Contact wells on a line

(a) A particle on the line has H = −d²/dx² − Σgᵢδ(x − xᵢ) (ħ²/2m = 1), with g = (3/2, 1, 2, 3/2) at the points 0, 1, 2, 4. Enclose the lowest energy E₀.
(b) As in (a), with g = (2, 1, 2, 3/2).
(c) As in (a), with g = (3, 1, 2, 3/2).

Bounds are rounded outwards (lower ones down, upper ones up). Gaps and percentages come from the rounded numbers as printed.

(a) At fixed values v on the wells, the least ∫(ψ′² + κ²ψ²) is κv·Mv. A stretch of length L adds coth κL to M's diagonal at both ends and −1/sinh κL between them, and a half-line adds 1. So E₀ ≥ −κ² exactly when κM − diag g ≥ 0, and as no off-diagonal entry is positive it is enough that κ(Mv)ᵢ ≥ gᵢvᵢ for one positive v. Rational e^κ makes M rational.

κ = ln 4 gives (coth, 1/sinh) = (17/15, 8/15) for L = 1 and (257/255, 32/255) for L = 2. With v = (1, 1, 1, 1),
  (8/5) ln 4 ≥ 3/2, as (Mv)₁ = 32/15 − 8/15 = 8/5
  (6/5) ln 4 ≥ 1, as (Mv)₂ = −8/15 + 34/15 − 8/15 = 6/5
  (126/85) ln 4 ≥ 2, as (Mv)₃ = −8/15 + 182/85 − 32/255 = 126/85
  (32/17) ln 4 ≥ 3/2, as (Mv)₄ = −32/255 + 512/255 = 32/17
so E₀ ≥ −ln²4 > −1.922.

κ = ln(10/3) gives (coth, 1/sinh) = (109/91, 60/91) for L = 1 and (10081/9919, 1800/9919) for L = 2. With v = (3, 4, 6, 2),
  (360/91) ln(10/3) ≥ 9/2, as (Mv)₁ = 600/91 − 240/91 = 360/91
  (332/91) ln(10/3) ≥ 4, as (Mv)₂ = −180/91 + 872/91 − 360/91 = 332/91
  (102012/9919) ln(10/3) ≥ 12, as (Mv)₃ = −240/91 + 131772/9919 − 3600/9919 = 102012/9919
  (29200/9919) ln(10/3) ≥ 3, as (Mv)₄ = −10800/9919 + 40000/9919 = 29200/9919
so E₀ ≥ −ln²(10/3) > −1.450.

κ = ln 3 gives (coth, 1/sinh) = (5/4, 3/4) for L = 1 and (41/40, 9/40) for L = 2. Then v = (1, 1, 1, 0) has Mv = (3/2, 1, 61/40, −9/40), and κv·Mv = (3/2 + 1 + 61/40) ln 3 < 3/2 + 1 + 2 = Σgv². So E₀ ≤ −ln²3 < −1.206.

So −1.450 ≤ E₀ ≤ −1.206, a gap of 18% of |E₀|. Numerically (uncertified) E₀ ≈ −1.3462. On the same scale the lower bounds −1.922 and −1.450 miss it by 43% and 7.7%, and the upper by 10%.

(b) κ = ln(7/2) gives (coth, 1/sinh) = (53/45, 28/45) for L = 1 and (2417/2385, 392/2385) for L = 2. With v = (6, 5, 6, 2),
  (448/45) ln(7/2) ≥ 12, as (Mv)₁ = 196/15 − 28/9 = 448/45
  (194/45) ln(7/2) ≥ 5, as (Mv)₂ = −56/15 + 106/9 − 56/15 = 194/45
  (23152/2385) ln(7/2) ≥ 12, as (Mv)₃ = −28/9 + 3484/265 − 784/2385 = 23152/2385
  (7252/2385) ln(7/2) ≥ 3, as (Mv)₄ = −784/795 + 9604/2385 = 7252/2385
so E₀ ≥ −ln²(7/2) > −1.570.

κ = ln(10/3) gives (coth, 1/sinh) = (109/91, 60/91) for L = 1 and (10081/9919, 1800/9919) for L = 2. Then v = (3, 2, 3, 1) has Mv = (480/91, 76/91, 51006/9919, 14600/9919), and κv·Mv = (1440/91 + 152/91 + 153018/9919 + 14600/9919) ln(10/3) < 18 + 4 + 18 + 3/2 = Σgv². So E₀ ≤ −ln²(10/3) < −1.449.

So −1.570 ≤ E₀ ≤ −1.449, a gap of 8.2% of |E₀|. Numerically (uncertified) E₀ ≈ −1.4843. On the same scale the lower bound misses it by 5.8%, and the upper by 2.4%.

(c) κ = ln 6 gives (coth, 1/sinh) = (37/35, 12/35) for L = 1 and (1297/1295, 72/1295) for L = 2. With v = (1, 1, 1, 1),
  (12/7) ln 6 ≥ 3, as (Mv)₁ = 72/35 − 12/35 = 12/7
  (10/7) ln 6 ≥ 1, as (Mv)₂ = −12/35 + 74/35 − 12/35 = 10/7
  (430/259) ln 6 ≥ 2, as (Mv)₃ = −12/35 + 2666/1295 − 72/1295 = 430/259
  (72/37) ln 6 ≥ 3/2, as (Mv)₄ = −72/1295 + 2592/1295 = 72/37
so E₀ ≥ −ln²6 > −3.22.

κ = ln 5 gives (coth, 1/sinh) = (13/12, 5/12) for L = 1 and (313/312, 25/312) for L = 2. With v = (2, 1, 1, 1),
  (15/4) ln 5 ≥ 6, as (Mv)₁ = 25/6 − 5/12 = 15/4
  (11/12) ln 5 ≥ 1, as (Mv)₂ = −5/6 + 13/6 − 5/12 = 11/12
  (62/39) ln 5 ≥ 2, as (Mv)₃ = −5/12 + 217/104 − 25/312 = 62/39
  (25/13) ln 5 ≥ 3/2, as (Mv)₄ = −25/312 + 625/312 = 25/13
so E₀ ≥ −ln²5 > −2.60.

κ = ln(9/2) gives (coth, 1/sinh) = (85/77, 36/77) for L = 1 and (6577/6545, 648/6545) for L = 2. Then v = (3, 1, 1, 0) has Mv = (450/77, 26/77, 10742/6545, −648/6545), and κv·Mv = (1350/77 + 26/77 + 10742/6545) ln(9/2) < 27 + 1 + 2 = Σgv². So E₀ ≤ −ln²(9/2) < −2.26.

So −2.60 ≤ E₀ ≤ −2.26, a gap of 14% of |E₀|. Numerically (uncertified) E₀ ≈ −2.389. On the same scale the lower bounds −3.22 and −2.60 miss it by 35% and 8.8%, and the upper by 5.4%.